Exactly solvable pieces for the spin-1/2 Heisenberg model on the frustrated bilayer honeycomb lattice, J = (1/2, 2/3, 1)

Spins 1/2 sit on the infinite frustrated bilayer honeycomb lattice. Its 2D cell has four sites (A1 to A4), and A4(−1,0) is A4 shifted by (−1,0) cells. Each cell's 14 bonds form three symmetry classes:
class 1, J₁ = 1/2: A1–A4, A1–A4(−1,0), A1–A4(0,−1), A2–A3, A2–A3(1,0), A2–A3(0,1) (in a layer, making separate nets)
class 2, J₂ = 2/3: A1–A3, A2–A4 (rungs, making dimers)
class 3, J₃ = 1: A1–A2, A1–A2(−1,0), A1–A2(0,−1), A3–A4, A3–A4(−1,0), A3–A4(0,−1) (diagonals between the layers, making separate nets)
H = Σ J Sᵢ·Sⱼ counts each bond once, with ħ = 1. Bound the ground-state energy per site, e.

Decimal bounds are rounded outwards (lower ones down, upper ones up). Gaps and percentages come from the printed numbers.

Let cₖ be the mean of ⟨S·S⟩ over class k. The classes have 3/2, 1/2 and 3/2 bonds per site, so e = (3/4)c₁ + (1/3)c₂ + (3/2)c₃. An operator inequality on a small piece, averaged over its symmetry copies, constrains c₁, c₂ and c₃ in any state. Minimizing e under such constraints gives a lower bound. A piece's sites are numbered as listed, and a sum of spins shares its letter with its quantum number.

Single bonds allow −3/4 ≤ c₁, c₂, c₃ ≤ 1/4, so e ≥ −31/16, with the optimum c = (−3/4, −3/4, −3/4).

Stars.
(a) On the four-arm star {A1, A2, A3, A2(−1,0), A2(0,−1)}, K = S₂+S₃+S₄+S₅ and T = S₁+K give S₁·K = (1/2)T(T+1) − (1/2)K(K+1) − 3/8, with minimum −3/2 at (K, T) = (2, 3/2) (next −1 at (1, 1/2), then 0 at (0, 1/2)). Its bonds 1–3 (class 2) and 1–2, 1–4, 1–5 (class 3) give c₂ + 3c₃ ≥ −3/2, which the last optimum's −3 violates.
(b) On the six-arm star {A1, A2, A4, A2(−1,0), A2(0,−1), A4(−1,0), A4(0,−1)}, K = S₂+…+S₇ and T = S₁+K give S₁·K = (1/2)T(T+1) − (1/2)K(K+1) − 3/8, with minimum −2 at (K, T) = (3, 5/2) (next −3/2 at (2, 3/2), then −1 at (1, 1/2)). Its bonds 1–3, 1–6, 1–7 (class 1) and 1–2, 1–4, 1–5 (class 3) give 3c₁ + 3c₃ ≥ −2, which the last optimum's −9/2 violates.
(c) On the seven-arm star {A1, A2, A3, A4, A2(−1,0), A2(0,−1), A4(−1,0), A4(0,−1)}, K = S₂+…+S₈ and T = S₁+K give S₁·K = (1/2)T(T+1) − (1/2)K(K+1) − 3/8, with minimum −9/4 at (K, T) = (7/2, 3) (next −7/4 at (5/2, 2), then −5/4 at (3/2, 1)). Its bonds 1–4, 1–7, 1–8 (class 1), 1–3 (class 2) and 1–2, 1–5, 1–6 (class 3) give 3c₁ + c₂ + 3c₃ ≥ −9/4, which the last optimum's −21/4 violates.
By (a), (b) and (c), e = (1/4)(c₂ + 3c₃) + (1/6)(3c₁ + 3c₃) + (1/12)(3c₁ + c₂ + 3c₃) ≥ −3/8 − 1/3 − 3/16 = −43/48, now at c = (−1/4, −1/4, −5/12).

Simplices.
(d) On the triangle {A1, A2, A3}, T = S₁+S₂+S₃ gives S₁·S₂ + S₁·S₃ + S₂·S₃ = (1/2)T(T+1) − 9/8, with minimum −3/4 at T = 1/2 (next 3/4 at 3/2). Its bonds 2–3 (class 1), 1–3 (class 2) and 1–2 (class 3) give c₁ + c₂ + c₃ ≥ −3/4, which the last optimum's −11/12 violates.
The new optimum also rests on a piece of an earlier kind.
(e) On the three-arm star {A1, A2, A2(−1,0), A2(0,−1)}, K = S₂+S₃+S₄ and T = S₁+K give S₁·K = (1/2)T(T+1) − (1/2)K(K+1) − 3/8, with minimum −5/4 at (K, T) = (3/2, 1) (next −3/4 at (1/2, 0), then 1/4 at (1/2, 1)). Its three bonds of class 3 give 3c₃ ≥ −5/4, which the last optimum's −5/4 just meets.
By (e), (b) and (d), e = (1/4)(3c₃) + (5/36)(3c₁ + 3c₃) + (1/3)(c₁ + c₂ + c₃) ≥ −5/16 − 5/18 − 1/4 = −121/144, now at c = (−1/4, −1/12, −5/12).

Complete multipartite pieces gain nothing, as c = (−1/4, −1/12, −5/12) still satisfies all 3 inequalities kept for these pieces, which aren't listed here.

Pieces with weighted inner bonds.
(f) On the 5-site piece {A1, A2(−1,0), A2(0,−1), A2, A4}, K = S₄+S₅, L = S₂+S₃+K and T = S₁+L give 2S₁·L + S₄·S₅ = T(T+1) − L(L+1) + (1/2)K(K+1) − 3/2, with minimum −11/4 at (K, L, T) = (0, 1, 1/2) and (1, 2, 3/2) (next −7/4 at (1, 1, 1/2)). Its bonds 1–5 (class 1), 4–5 (class 2) and 1–2, 1–3, 1–4 (class 3), counted with their weights, give 2c₁ + c₂ + 6c₃ ≥ −11/4, which the last optimum's −37/12 violates.
(g) On the three-triangle windmill {A1, A2, A4, A2(−1,0), A4(−1,0), A2(0,−1), A4(0,−1)}, K = S₂+S₃, L = S₄+S₅, M = S₆+S₇, N = K+L+M and T = S₁+N give 2S₁·N + S₆·S₇ + S₄·S₅ + S₂·S₃ = T(T+1) − N(N+1) + (1/2)M(M+1) + (1/2)L(L+1) + (1/2)K(K+1) − 3, with minimum −13/4 at (K, L, M, N, T) = (0, 0, 1, 1, 1/2), (0, 1, 1, 2, 3/2) and (1, 1, 1, 3, 5/2) (next −9/4), up to swapping like groups of sites. Its bonds 1–3, 1–5, 1–7 (class 1), 2–3, 4–5, 6–7 (class 2) and 1–2, 1–4, 1–6 (class 3), counted with their weights, give 6c₁ + 3c₂ + 6c₃ ≥ −13/4, which the last optimum's −17/4 violates.
By (b), (f) and (g), e = (1/36)(3c₁ + 3c₃) + (3/16)(2c₁ + c₂ + 6c₃) + (7/144)(6c₁ + 3c₂ + 6c₃) ≥ −1/18 − 33/64 − 91/576 = −35/48, now at c = (−1/4, 1/4, −5/12).

Trial states give upper bounds.
Put A2 and A4 down and A1 and A3 up in every cell. Then 6 of 6, 0 of 2 and 6 of 6 bonds are antiparallel, so c = (−1/4, 1/4, −1/4) and e ≤ −23/48 < −0.4791.
On each antiparallel bond of class 3, with i up and j down, now apply exp(−2iθ SˣᵢSʸⱼ), and write s = sin θ, u = cos θ. These gates commute, and a partner of spin S shortens a site's mean spin by u^(2S). Summing 2S over a site's partners gives m = 3. With g = uᵐ⁻¹, a gated bond's ⟨S·S⟩ is multiplied by gᵢgⱼ + s(gᵢ + gⱼ), and any other's by u^(2S) for each partner that its ends don't share:
  c₁ = −(1/4)u⁶
  c₂ = (1/4)u⁶
  c₃ = −(1/4)u⁴ − (1/2)su²
At s = 0.29, c ≈ (−0.19208, 0.19208, −0.34252) and e ≤ −0.5938.

Each row keeps the pieces above it, except in the last column. Gaps run from the exact fractions above to the −0.5938 of the gated state, relative to its magnitude.
pieces added | inequalities kept for these pieces (the strongest for each left side) | e ≥ | gap | e ≥ from these and single bonds
single bonds | 6 | −1.9375 | 226% | −1.9375
stars | 17 | −0.8959 | 51% | −0.8959
simplices | 1 | −0.8403 | 42% | −1.2292
complete multipartite pieces | 3 | −0.8403 | 42% | −1.1459
pieces with weighted inner bonds | 87 | −0.7292 | 23% | −0.7292
The last column also rests on:
  2c₂ + 2c₃ ≥ −2, from equal weights on the square {A1, A4, A2, A3} (opposite corners first)
  6c₁ + 6c₃ ≥ −4, from equal weights on the complete bipartite graph of 2 + 6 sites {A1, A3, A2, A4, A2(−1,0), A2(0,−1), A4(−1,0), A4(0,−1)}
  for simplices, e = (5/12)(−c₂) + (3/4)c₃ + (3/4)(c₁ + c₂ + c₃) ≥ −5/48 − 9/16 − 9/16 = −59/48
  for complete multipartite pieces, e = (5/12)c₃ + (1/6)(2c₂ + 2c₃) + (1/8)(6c₁ + 6c₃) ≥ −5/16 − 1/3 − 1/2 = −55/48
  for pieces with weighted inner bonds, e = (1/24)(−c₂) + (3/16)(2c₁ + c₂ + 6c₃) + (1/16)(6c₁ + 3c₂ + 6c₃) ≥ −1/96 − 33/64 − 13/64 = −35/48
Of the inequalities kept in all rows together, 99 aren't printed above, as no bound in the table needs them.

So −0.7292 ≤ e ≤ −0.5938. The gated state leaves slack 0.3962 in (b), 0.5028 in (f) and 0.6186 in (g). Multiplied by 1/36, 3/16 and 7/144, that is 8%, 70% and 22% of the gap of 0.1354. With e ≤ −0.5938, single bonds and the lettered inequalities force −0.431 ≤ c₁ ≤ 0.153; c₂ ≥ −0.516; −0.417 ≤ c₃ ≤ −0.236.

Varying J₂ alone also uses:
  3c₁ + 4c₂ + 12c₃ ≥ −21/4, from weights 4 (1–2, 1–3, 1–4, 1–5) and 1 (2–3, 2–4, 2–5) on the 5-site piece {A1, A3, A2, A2(−1,0), A2(0,−1)}
  6c₁ + 4c₂ + 6c₃ ≥ −3, from weights 1 (1–2, 1–3, 1–4, 1–5, 1–6, 1–7, 1–8, 2–3, 2–4, 2–5, 2–6, 2–7, 2–8, 3–4, 5–6, 7–8) on the 8-site piece {A1, A3, A2, A4, A2(−1,0), A4(−1,0), A2(0,−1), A4(0,−1)}
The bound is then a broken line:
J₂ | optimal c | e ≥
0 to 1 | (−1/4, 1/4, −5/12) | −13/16 + (1/8)J₂
1 to 4/3 | (−1/12, 0, −5/12) | −11/16
4/3 to 2 | (1/4, −3/4, −1/4) | −3/16 − (3/8)J₂